The one-dimensional soft-Coulomb model of [H–He–H]⁺

Three electrons on a continuous line repel by w(r) = 1/√(r² + 1), in atomic units. Fixed nuclei of charges 1, 2 and 1 at x = −3, −1 and 3 attract each with v(x) = −1/√((x + 3)² + 1) − 2/√((x + 1)² + 1) − 1/√((x − 3)² + 1). E is the lowest doublet, and E′ the lowest quartet. Nuclear repulsion is not included.

Bounds, including those on v, orbital energies and Onsager's cost, are rounded outwards (lower ones down, upper ones up). Gaps and the percentage recovered come from the printed numbers.

Cutting the line at ±11 with Neumann conditions can only lower E, and v ≥ −0.395 outside. With one, two or three electrons out there, their repulsion dropped and the rest bounded as below, the energy is at least −3.781 − 0.395 = −4.176, −2.241 − 2 × 0.395 = −3.031 or −3 × 0.395 = −1.185. So a lower bound for |x| < 11 holds on the whole line, up to −4.176.

At the nuclei, v(−3) = −1 − 2/√5 − 1/√37 = −2.059, v(−1) = −1/√5 − 2 − 1/√17 = −2.690 and v(3) = −1/√37 − 2/√17 − 1 = −1.649. Inside the cuts, orbitals 1 to 5 have energies of at least −2.241, −1.634, −1.368, −1.071, −0.787. Dropping w gives E ≥ −2 × 2.241 − 1.634 = −6.116.

Onsager: w is positive definite, so the three electrons with countercharges 0.7, 1.3 and 0.6 at −3, −1 and 3 have energy ≥ 0, self-terms included. In place of their repulsion, v becomes −0.3/√((x + 3)² + 1) − 0.7/√((x + 1)² + 1) − 0.4/√((x − 3)² + 1), at a cost of ½(3 + 0.7² + 1.3² + 0.6²)w(0) + 0.91w(2) + 0.78w(4) + 0.42w(6) ≤ 3.436. The new levels inside the cuts give E ≥ −2 × 0.702 − 0.464 − 3.436 = −5.304, recovering 55% of w's effect (about 1.47).

A preliminary trial state gives E ≤ −4.64. Bazley's inequality w ≥ P[P(w + c)⁻¹P]⁻¹P − c holds for any projection P and shift c > 0. If P keeps the orbital products with energy under the cutoff −4.64 + 3c, all others stay at or above −4.64, and a finite matrix gives the bound. Projected singly, the pairs in the orbitals (1,1,2), even or odd under exchange, would trade means for harmonic means:
pair | number | ⟨w⟩ | 1/⟨1/(w + 0.05)⟩ − 0.05
(1,1) even | 1 | 0.738 | 0.670
(1,2) odd | 1.5 | 0.556 − 0.101 ≈ 0.455 | 0.405
(1,2) even | 0.5 | 0.556 + 0.101 ≈ 0.657 | 0.563
First order is about −6.116 + 0.738 + 1.5 × 0.455 + 0.5 × 0.657 ≈ −4.367. The cutoff −4.49 keeps 20 doublets and gives −4.667. The best trial state's main configurations in the first eight orbitals have these uncertified weights.
orbitals | energy | in that matrix's lowest state | in the best trial state
(1,1,3) | −2 × 2.241 − 1.368 = −5.850 | 0.5361 | 0.5330
(1,1,2) | −2 × 2.241 − 1.634 = −6.116 | 0.2918 | 0.2855
(1,1,4) | −2 × 2.241 − 1.071 = −5.553 | 0.1105 | 0.1080
(1,2,3) | −2.241 − 1.634 − 1.368 = −5.243 | 0.0408 | 0.0428
(1,3,4) | −2.241 − 1.368 − 1.071 = −4.680 | 0.0053 | 0.0075
(2,2,3) | −2 × 1.634 − 1.368 = −4.636 | 0.0043 | 0.0061
(1,1,5) | −2 × 2.241 − 0.787 = −5.269 | 0.0056 | 0.0053
all others | – | 0.0056 | 0.0118

Rayleigh–Ritz with walls at ±11 gives upper bounds, and gaps are relative to w's effect, 1.47.
c | cutoff | Neumann states | lower | upper | gap | time
0.05 | −4.49 | 20 | −4.667 | −4.640 | 1.8% | 30 ms
0.3 | −3.74 | 67 | −4.6531 | −4.6462 | 0.47% | 40 ms
0.7 | −2.54 | 240 | −4.6497 | −4.6479 | 0.12% | 60 ms
1.5 | −0.14 | 1122 | −4.64860 | −4.64832 | 0.019% | 0.57 s
With fewer states, Neumann cuts at ±5 give −4.692 inside but only −4.843 outside, and walls there give −4.605. Neumann cuts at ±7 give −4.650 inside and −4.452 outside, and walls there give −4.647. Altogether −4.64860 ≤ E ≤ −4.64832.

The same method encloses the other state.
state | bound without w (inside the cuts) | main orbitals and weight | lower | upper | minus E
lowest quartet | −5.243 | (1,2,3), 86% | −4.268064 | −4.267985 | [0.380256, 0.380615]

Moving the three nuclei gives:
spacings | nuclear repulsion | that plus E | E′ − E
1, 3 | 2w(1) + 2w(3) + w(4) = 2.2892 | [−2.9666, −2.9652] | [0.66003, 0.66172]
1.5, 3.5 | 2w(1.5) + 2w(3.5) + w(5) = 1.8550 | [−3.08597, −3.08497] | [0.51077, 0.51207]
2, 4 | 2w(2) + 2w(4) + w(6) = 1.543897 | [−3.10471, −3.10442] | [0.380256, 0.380615]
2.5, 4.5 | 2w(2.5) + 2w(4.5) + w(7) = 1.3181 | [−3.08027, −3.07962] | [0.27962, 0.28069]
3.5, 5.5 | 2w(3.5) + 2w(5.5) + w(9) = 1.0176 | [−3.0090, −3.0075] | [0.16177, 0.16343]
So along this path the total has a local minimum between (1.5, 3.5) and (2.5, 4.5).